An exotic atom with one τ⁻, one p̄, two K⁻ and one π⁻ around a charge 6

One τ⁻, one p̄, two K⁻ and one π⁻, with masses rounded to 13, 6.7, 7/2 and 1, move in the continuum around a fixed point charge, with Coulomb forces alone: H = Σ (pᵢ²/(2mᵢ) − 6/rᵢ) + Σ 1/rᵢⱼ. The K⁻ are bosons. Bound the lowest energy E.

Final and intermediate bounds are rounded outwards (lower ones down, upper ones up). Gaps come from the printed bounds.

1. No repulsion. The 1s orbitals have exponents 78, 40.2, 21 and 6 and energies −234, −120.6, −63 and −18, so E ≥ −234 − 120.6 − 2·63 − 18 = −498.6.

2. Pair projections. By Cauchy–Schwarz, 1/rᵢⱼ is at least 1/⟨rᵢⱼ⟩ times the projector on both being in 1s. For 1s exponents a and b, ⟨r⟩ = 3/(2a) + 3/(2b) − (3a² + 7ab + 3b²)/(2(a + b)³). With lengths in units of 1/6:
τ⁻p̄: ⟨r⟩ = 3/26 + 3/13.4 − (3·13² + 7·13·6.7 + 3·6.7²)/(2·19.7³) ≤ 0.2575, and 6/0.2575 ≥ 23.30
τ⁻K⁻: ⟨r⟩ = 3/26 + 3/7 − (3·13² + 7·13·(7/2) + 3·(7/2)²)/(2·(33/2)³) ≤ 0.4480, and 6/0.4480 ≥ 13.39
τ⁻π⁻: ⟨r⟩ = 3/26 + 3/2 − (3·13² + 7·13 + 3·1²)/(2·14³) ≤ 1.506, and 6/1.506 ≥ 3.98
p̄K⁻: ⟨r⟩ = 3/13.4 + 3/7 − (3·6.7² + 7·6.7·(7/2) + 3·(7/2)²)/(2·10.2³) ≤ 0.4944, and 6/0.4944 ≥ 12.13
p̄π⁻: ⟨r⟩ = 3/13.4 + 3/2 − (3·6.7² + 7·6.7 + 3·1²)/(2·7.7³) ≤ 1.522, and 6/1.522 ≥ 3.94
K⁻K⁻: ⟨r⟩ = 35/(16·(7/2)) = 0.625, and 6/0.625 = 9.6
K⁻π⁻: ⟨r⟩ = 3/7 + 3/2 − (3·(7/2)² + 7·(7/2) + 3·1²)/(2·(9/2)³) ≤ 1.577, and 6/1.577 ≥ 3.80
Leaving 1s costs at least 175.5 for τ⁻, 90.4 for p̄, 47.2 for K⁻ and 13.5 for π⁻. The projectors commute, so it's enough to list the extra energy by how many of each species stay in 1s:
(1, 1, 2, 1): 23.30 + 2·13.39 + 3.98 + 2·12.13 + 3.94 + 9.6 + 2·3.80 = 99.46
(1, 1, 2, 0): 13.5 + 23.30 + 2·13.39 + 2·12.13 + 9.6 = 97.44
(1, 1, 1, 1): 47.2 + 23.30 + 13.39 + 3.98 + 12.13 + 3.94 + 3.80 = 107.74
(1, 1, 1, 0): 47.2 + 13.5 + 23.30 + 13.39 + 12.13 = 109.52
(1, 1, 0, 1): 2·47.2 + 23.30 + 3.98 + 3.94 = 125.62
(1, 0, 2, 1): 90.4 + 2·13.39 + 3.98 + 9.6 + 2·3.80 = 138.36
(0, 1, 2, 1): 175.5 + 2·12.13 + 3.94 + 9.6 + 2·3.80 = 220.9
In all other cases the excitations alone cost more than the first row. The least is at (1, 1, 2, 0), so E ≥ −498.6 + 97.44 ≥ −401.2.

3. A trial state. The orbital e^(−ar) has ⟨p²⟩ = a² and ⟨1/r⟩ = a, and repels e^(−br) by ab(a² + 3ab + b²)/(a + b)³. Use e^(−76r) for τ⁻, e^(−35r) for p̄, e^(−14r) for K⁻ and e^(−2r) for π⁻.
τ⁻: 76²/26 − 6·76 ≤ −233.8
p̄: 35²/13.4 − 6·35 ≤ −118.5
K⁻: 14²/7 − 6·14 = −56
π⁻: 2²/2 − 6·2 = −10
τ⁻p̄: ⟨1/r⟩ = 76·35·(76² + 3·76·35 + 35²)/111³ ≤ 29.14
τ⁻K⁻: ⟨1/r⟩ = 76·14·(76² + 3·76·14 + 14²)/90³ ≤ 13.38
τ⁻π⁻: ⟨1/r⟩ = 76·2·(76² + 3·76·2 + 2²)/78³ ≤ 2.00
p̄K⁻: ⟨1/r⟩ = 35·14·(35² + 3·35·14 + 14²)/49³ ≤ 12.05
p̄π⁻: ⟨1/r⟩ = 35·2·(35² + 3·35·2 + 2²)/37³ ≤ 1.99
K⁻K⁻: ⟨1/r⟩ = 5·14/8 = 8.75
K⁻π⁻: ⟨1/r⟩ = 14·2·(14² + 3·14·2 + 2²)/16³ ≤ 1.95
E ≤ −233.8 − 118.5 − 2·56 − 10 + 29.14 + 2·13.38 + 2.00 + 2·12.05 + 1.99 + 8.75 + 2·1.95 ≤ −377.6.

Result: −401.2 ≤ E ≤ −377.6. The gap is 19.5% of the trial energy's rise above step 1, 121. The trial orbitals correspond to charges of about 5.85 for τ⁻, 5.22 for p̄, 4.00 for K⁻ and 2.00 for π⁻. Step 2 is limited by the escape of one π⁻ from 1s, which saves 2.02 against (1, 1, 2, 1).

Second case. One τ⁻, one p̄, two K⁻ and one π⁻, with masses rounded to 13, 6.7, 7/2 and 1, move in the continuum around a fixed point charge, with Coulomb forces alone: H = Σ (pᵢ²/(2mᵢ) − 8/rᵢ) + Σ 1/rᵢⱼ.

1. No repulsion. The 1s orbitals have exponents 104, 53.6, 28 and 8 and energies −416, −214.4, −112 and −32, so E ≥ −416 − 214.4 − 2·112 − 32 = −886.4.

2. Pair projections. With lengths in units of 1/8:
τ⁻p̄: ⟨r⟩ = 3/26 + 3/13.4 − (3·13² + 7·13·6.7 + 3·6.7²)/(2·19.7³) ≤ 0.2575, and 8/0.2575 ≥ 31.06
τ⁻K⁻: ⟨r⟩ = 3/26 + 3/7 − (3·13² + 7·13·(7/2) + 3·(7/2)²)/(2·(33/2)³) ≤ 0.4480, and 8/0.4480 ≥ 17.85
τ⁻π⁻: ⟨r⟩ = 3/26 + 3/2 − (3·13² + 7·13 + 3·1²)/(2·14³) ≤ 1.506, and 8/1.506 ≥ 5.31
p̄K⁻: ⟨r⟩ = 3/13.4 + 3/7 − (3·6.7² + 7·6.7·(7/2) + 3·(7/2)²)/(2·10.2³) ≤ 0.4944, and 8/0.4944 ≥ 16.18
p̄π⁻: ⟨r⟩ = 3/13.4 + 3/2 − (3·6.7² + 7·6.7 + 3·1²)/(2·7.7³) ≤ 1.522, and 8/1.522 ≥ 5.25
K⁻K⁻: ⟨r⟩ = 35/(16·(7/2)) = 0.625, and 8/0.625 = 12.8
K⁻π⁻: ⟨r⟩ = 3/7 + 3/2 − (3·(7/2)² + 7·(7/2) + 3·1²)/(2·(9/2)³) ≤ 1.577, and 8/1.577 ≥ 5.07
Leaving 1s costs at least 312 for τ⁻, 160.8 for p̄, 84 for K⁻ and 24 for π⁻.
(1, 1, 2, 1): 31.06 + 2·17.85 + 5.31 + 2·16.18 + 5.25 + 12.8 + 2·5.07 = 132.62
(1, 1, 2, 0): 24 + 31.06 + 2·17.85 + 2·16.18 + 12.8 = 135.92
(1, 1, 1, 1): 84 + 31.06 + 17.85 + 5.31 + 16.18 + 5.25 + 5.07 = 164.72
(1, 1, 1, 0): 84 + 24 + 31.06 + 17.85 + 16.18 = 173.09
(1, 0, 2, 1): 160.8 + 2·17.85 + 5.31 + 12.8 + 2·5.07 = 224.75
(0, 1, 2, 1): 312 + 2·16.18 + 5.25 + 12.8 + 2·5.07 = 372.55
In all other cases the excitations alone cost more than the first row. The least is at (1, 1, 2, 1), so E ≥ −886.4 + 132.62 ≥ −753.8.

3. A trial state. Use e^(−102r) for τ⁻, e^(−50r) for p̄, e^(−22r) for K⁻ and e^(−4r) for π⁻.
τ⁻: 102²/26 − 8·102 ≤ −415.8
p̄: 50²/13.4 − 8·50 ≤ −213.4
K⁻: 22²/7 − 8·22 ≤ −106.8
π⁻: 4²/2 − 8·4 = −24
τ⁻p̄: ⟨1/r⟩ = 102·50·(102² + 3·102·50 + 50²)/152³ ≤ 40.96
τ⁻K⁻: ⟨1/r⟩ = 102·22·(102² + 3·102·22 + 22²)/124³ ≤ 20.74
τ⁻π⁻: ⟨1/r⟩ = 102·4·(102² + 3·102·4 + 4²)/106³ ≤ 3.99
p̄K⁻: ⟨1/r⟩ = 50·22·(50² + 3·50·22 + 22²)/72³ ≤ 18.52
p̄π⁻: ⟨1/r⟩ = 50·4·(50² + 3·50·4 + 4²)/54³ ≤ 3.96
K⁻K⁻: ⟨1/r⟩ = 5·22/8 = 13.75
K⁻π⁻: ⟨1/r⟩ = 22·4·(22² + 3·22·4 + 4²)/26³ ≤ 3.83
E ≤ −415.8 − 213.4 − 2·106.8 − 24 + 40.96 + 2·20.74 + 3.99 + 2·18.52 + 3.96 + 13.75 + 2·3.83 ≤ −717.9.

Result: −753.8 ≤ E ≤ −717.9. The gap is 21.3% of the trial energy's rise above step 1, 168.5. The trial orbitals correspond to charges of about 7.85 for τ⁻, 7.46 for p̄, 6.29 for K⁻ and 4.00 for π⁻.

Third case. One τ⁻, one p̄, two K⁻ and one π⁻, with masses rounded to 13, 6.7, 7/2 and 1, move in the continuum around a fixed point charge, with Coulomb forces alone: H = Σ (pᵢ²/(2mᵢ) − 10/rᵢ) + Σ 1/rᵢⱼ.

1. No repulsion. The 1s orbitals have exponents 130, 67, 35 and 10 and energies −650, −335, −175 and −50, so E ≥ −650 − 335 − 2·175 − 50 = −1385.

2. Pair projections. With lengths in units of 1/10:
τ⁻p̄: ⟨r⟩ = 3/26 + 3/13.4 − (3·13² + 7·13·6.7 + 3·6.7²)/(2·19.7³) ≤ 0.2575, and 10/0.2575 ≥ 38.83
τ⁻K⁻: ⟨r⟩ = 3/26 + 3/7 − (3·13² + 7·13·(7/2) + 3·(7/2)²)/(2·(33/2)³) ≤ 0.4480, and 10/0.4480 ≥ 22.32
τ⁻π⁻: ⟨r⟩ = 3/26 + 3/2 − (3·13² + 7·13 + 3·1²)/(2·14³) ≤ 1.506, and 10/1.506 ≥ 6.64
p̄K⁻: ⟨r⟩ = 3/13.4 + 3/7 − (3·6.7² + 7·6.7·(7/2) + 3·(7/2)²)/(2·10.2³) ≤ 0.4944, and 10/0.4944 ≥ 20.22
p̄π⁻: ⟨r⟩ = 3/13.4 + 3/2 − (3·6.7² + 7·6.7 + 3·1²)/(2·7.7³) ≤ 1.522, and 10/1.522 ≥ 6.57
K⁻K⁻: ⟨r⟩ = 35/(16·(7/2)) = 0.625, and 10/0.625 = 16
K⁻π⁻: ⟨r⟩ = 3/7 + 3/2 − (3·(7/2)² + 7·(7/2) + 3·1²)/(2·(9/2)³) ≤ 1.577, and 10/1.577 ≥ 6.34
Leaving 1s costs at least 487.5 for τ⁻, 251.2 for p̄, 131.2 for K⁻ and 37.5 for π⁻.
(1, 1, 2, 1): 38.83 + 2·22.32 + 6.64 + 2·20.22 + 6.57 + 16 + 2·6.34 = 165.8
(1, 1, 2, 0): 37.5 + 38.83 + 2·22.32 + 2·20.22 + 16 = 177.41
(1, 1, 1, 1): 131.2 + 38.83 + 22.32 + 6.64 + 20.22 + 6.57 + 6.34 = 232.12
(1, 0, 2, 1): 251.2 + 2·22.32 + 6.64 + 16 + 2·6.34 = 331.16
(0, 1, 2, 1): 487.5 + 2·20.22 + 6.57 + 16 + 2·6.34 = 563.19
In all other cases the excitations alone cost more than the first row. The least is at (1, 1, 2, 1), so E ≥ −1385 + 165.8 = −1219.2.

3. A trial state. Use e^(−128r) for τ⁻, e^(−60r) for p̄, e^(−29r) for K⁻ and e^(−6r) for π⁻.
τ⁻: 128²/26 − 10·128 ≤ −649.8
p̄: 60²/13.4 − 10·60 ≤ −331.3
K⁻: 29²/7 − 10·29 ≤ −169.8
π⁻: 6²/2 − 10·6 = −42
τ⁻p̄: ⟨1/r⟩ = 128·60·(128² + 3·128·60 + 60²)/188³ ≤ 49.73
τ⁻K⁻: ⟨1/r⟩ = 128·29·(128² + 3·128·29 + 29²)/157³ ≤ 27.21
τ⁻π⁻: ⟨1/r⟩ = 128·6·(128² + 3·128·6 + 6²)/134³ ≤ 5.98
p̄K⁻: ⟨1/r⟩ = 60·29·(60² + 3·60·29 + 29²)/89³ ≤ 23.85
p̄π⁻: ⟨1/r⟩ = 60·6·(60² + 3·60·6 + 6²)/66³ ≤ 5.91
K⁻K⁻: ⟨1/r⟩ = 5·29/8 ≤ 18.13
K⁻π⁻: ⟨1/r⟩ = 29·6·(29² + 3·29·6 + 6²)/35³ ≤ 5.68
E ≤ −649.8 − 331.3 − 2·169.8 − 42 + 49.73 + 2·27.21 + 5.98 + 2·23.85 + 5.91 + 18.13 + 2·5.68 ≤ −1169.4.

Result: −1219.2 ≤ E ≤ −1169.4. The gap is 23.1% of the trial energy's rise above step 1, 215.6. The trial orbitals correspond to charges of about 9.85 for τ⁻, 8.96 for p̄, 8.29 for K⁻ and 6.00 for π⁻.